Contact wells on a network of wires

(a) A network has the vertices A, B, wires of lengths AB = 2, and two infinite leads at B. A continuous ψ on it has the energy ∫ψ′² − Σgᵢψ(i)², with g = (1, 1) at the vertices. Enclose the lowest energy E₀.
(b) As in (a), with g = (3/2, 1).
(c) As in (a), with g = (2, 1).

Bounds are rounded outwards (lower ones down, upper ones up). Gaps and percentages come from the rounded numbers as printed.

(a) At fixed values v on the wells, the least ∫(ψ′² + κ²ψ²) is κv·Mv. A stretch of length L adds coth κL to M's diagonal at both ends and −1/sinh κL between them, and a half-line adds 1. So E₀ ≥ −κ² exactly when κM − diag g ≥ 0, and as no off-diagonal entry is positive it is enough that κ(Mv)ᵢ ≥ gᵢvᵢ for one positive v. Rational e^κ makes M rational.

κ = ln(7/2) gives (coth, 1/sinh) = (2417/2385, 392/2385) for L = 2. With v = (1, 1),
  (45/53) ln(7/2) ≥ 1, as (Mv)₁ = 2417/2385 − 392/2385 = 45/53
  (151/53) ln(7/2) ≥ 1, as (Mv)₂ = −392/2385 + 7187/2385 = 151/53
so E₀ ≥ −ln²(7/2) > −1.570.

κ = ln(11/4) gives (coth, 1/sinh) = (14897/14385, 3872/14385) for L = 2. With v = (6, 1),
  (17102/2877) ln(11/4) ≥ 6, as (Mv)₁ = 29794/4795 − 3872/14385 = 17102/2877
  (4087/2877) ln(11/4) ≥ 1, as (Mv)₂ = −7744/4795 + 43667/14385 = 4087/2877
so E₀ ≥ −ln²(11/4) > −1.024.

κ = ln(8/3) gives (coth, 1/sinh) = (4177/4015, 1152/4015) for L = 2. Then v = (5, 1) has Mv = (19733/4015, 6447/4015), and κv·Mv = (19733/803 + 6447/4015) ln(8/3) < 25 + 1 = Σgv². So E₀ ≤ −ln²(8/3) < −0.962.

So −1.024 ≤ E₀ ≤ −0.962, a gap of 6.2% of |E₀|. Numerically (uncertified) E₀ ≈ −1.0000. On the same scale the lower bounds −1.570 and −1.024 miss it by 57% and 2.4%, and the upper by 3.8%.

(b) κ = ln(11/2) gives (coth, 1/sinh) = (14657/14625, 968/14625) for L = 2. With v = (1, 1),
  (117/125) ln(11/2) ≥ 3/2, as (Mv)₁ = 14657/14625 − 968/14625 = 117/125
  (367/125) ln(11/2) ≥ 1, as (Mv)₂ = −968/14625 + 43907/14625 = 367/125
so E₀ ≥ −ln²(11/2) > −2.907.

κ = ln(9/2) gives (coth, 1/sinh) = (6577/6545, 648/6545) for L = 2. With v = (14, 1),
  (18286/1309) ln(9/2) ≥ 21, as (Mv)₁ = 13154/935 − 648/6545 = 18286/1309
  (2119/1309) ln(9/2) ≥ 1, as (Mv)₂ = −1296/935 + 19667/6545 = 2119/1309
so E₀ ≥ −ln²(9/2) > −2.263.

κ = ln 4 gives (coth, 1/sinh) = (257/255, 32/255) for L = 2. Then v = (1, 0) has Mv = (257/255, −32/255), and κv·Mv = (257/255) ln 4 < 3/2 = Σgv². So E₀ ≤ −ln²4 < −1.921.

So −2.263 ≤ E₀ ≤ −1.921, a gap of 15% of |E₀|. Numerically (uncertified) E₀ ≈ −2.2468. On the same scale the lower bounds −2.907 and −2.263 miss it by 29% and 0.72%, and the upper by 15%.

(c) κ = ln 8 gives (coth, 1/sinh) = (4097/4095, 128/4095) for L = 2. With v = (1, 1),
  (63/65) ln 8 ≥ 2, as (Mv)₁ = 4097/4095 − 128/4095 = 63/65
  (193/65) ln 8 ≥ 1, as (Mv)₂ = −128/4095 + 12287/4095 = 193/65
so E₀ ≥ −ln²8 > −4.33.

κ = ln 7 gives (coth, 1/sinh) = (1201/1200, 49/1200) for L = 2. Then v = (1, 0) has Mv = (1201/1200, −49/1200), and κv·Mv = (1201/1200) ln 7 < 2 = Σgv². So E₀ ≤ −ln²7 < −3.78.

So −4.33 ≤ E₀ ≤ −3.78, a gap of 14% of |E₀|. Numerically (uncertified) E₀ ≈ −3.999. On the same scale the lower bound misses it by 8.3%, and the upper by 5.5%.